The vorticity at which a superconducting disc nucleates in a uniform field

The linearized Ginzburg–Landau operator H = (−i∇ − A)² acts on the continuum disc r < 1, with ∂ψ/∂r = 0 at r = 1. The field is B = 4, plus a line of 2/3 flux quanta at the centre, where ψ vanishes, so A_φ = (2/3)/r + 2r. Which angular factor e^(imφ) has the lowest level E, and what is E?

Bounds, including those on the potential, are rounded outwards (lower ones down, upper ones up). Gaps come from the printed numbers.

The enclosed flux is Φ = 2/3 + 2r² quanta, and sector m has the potential (m − Φ)²/r². Since 2/3 ≤ Φ ≤ 8/3, any m < 0 or m > 3 has a higher potential everywhere than the nearer of those two, and can't be lowest. Put x = r² and write the radial function as r^|m − 2/3| f(x). For f > 0 obeying the boundary conditions, a sector's lowest level lies within the range of Hf/f (Barta). When its numerator and denominator are expanded in x^j(1 − x)^(n − j), with n the larger degree, Hf/f is a weighted mean of the ratios of their coefficients. Numerical solutions suggest separating the sectors at 2.

The potential alone exceeds 5.3 for m = 0.

m = 1: Hf = [−12x f″ − 16f′ − (4 − 12x)f]/3, with f′(1) = −(1/6)f(1).
  f = 17 − 8x + 3x², f′ = −8 + 6x,
  Hf/f = (60 + 68x − 108x² + 36x³)/(51 − 24x + 9x²).
The ratios are 60/51 ≈ 1.18, 248/129 ≈ 1.92, 208/114 ≈ 1.82, 56/36 ≈ 1.56, all below 2.

m = 2: Hf = [−12x f″ − 28f′ − (16 − 12x)f]/3, with f′(1) = −(2/3)f(1).
  f = 19 − 15x + 6x² − x³, f′ = −15 + 12x − 3x²,
  Hf/f = (116 − 12x − 120x² + 88x³ − 12x⁴)/(57 − 45x + 18x² − 3x³).
The ratios are 116/57 ≈ 2.04, 452/183 ≈ 2.47, 540/225 ≈ 2.40, 276/126 ≈ 2.19, 60/27 ≈ 2.22, all above 2.

m = 3: Hf = [−12x f″ − 40f′ − (28 − 12x)f]/3, with f′(1) = −(7/6)f(1).
  f = 17 − 15x + 4x², f′ = −15 + 8x,
  Hf/f = (124 + 208x − 292x² + 48x³)/(51 − 45x + 12x²).
The ratios are 124/51 ≈ 2.43, 580/108 ≈ 5.37, 496/75 ≈ 6.61, 88/18 ≈ 4.89, all above 2.

So the ground state has m = 1. Polynomials fitted to flatten Hf/f about the numerical energies, checked exactly, for it and for m = 2, which lies about 0.656 higher:
degree | E ≥ | E ≤ | m = 2 level ≥ | ≤ | E's gap/splitting | seconds
3 | 1.584 | 1.656 | 2.21 | 2.35 | 0.11 | 0.01
4 | 1.6206 | 1.6245 | 2.2736 | 2.2830 | 0.0059 | 0.01
6 | 1.622610 | 1.622621 | 2.278382 | 2.278408 | 1.7e-5 | 0.02
8 | 1.622615624 | 1.622615640 | 2.278395072 | 2.278395106 | 2.4e-8 | 0.03

The candidate sectors' lowest levels are about 6.917 (m = 0), 1.6226 (m = 1), 2.2784 (m = 2) and 5.243 (m = 3). The commutator bound H ≥ B would claim 4, which is false here: it omits a boundary term.

The lowest sector as B is scaled, with the flux line fixed:
factor | m | lower | upper
0.3 | 1 | 0.6247 | 0.6248
0.55 | 1 | 0.7517 | 0.7518
0.85 | 1 | 1.2449 | 1.2450
1 | 1 | 1.6226 | 1.6227
1.1 | 1 | 1.9196 | 1.9197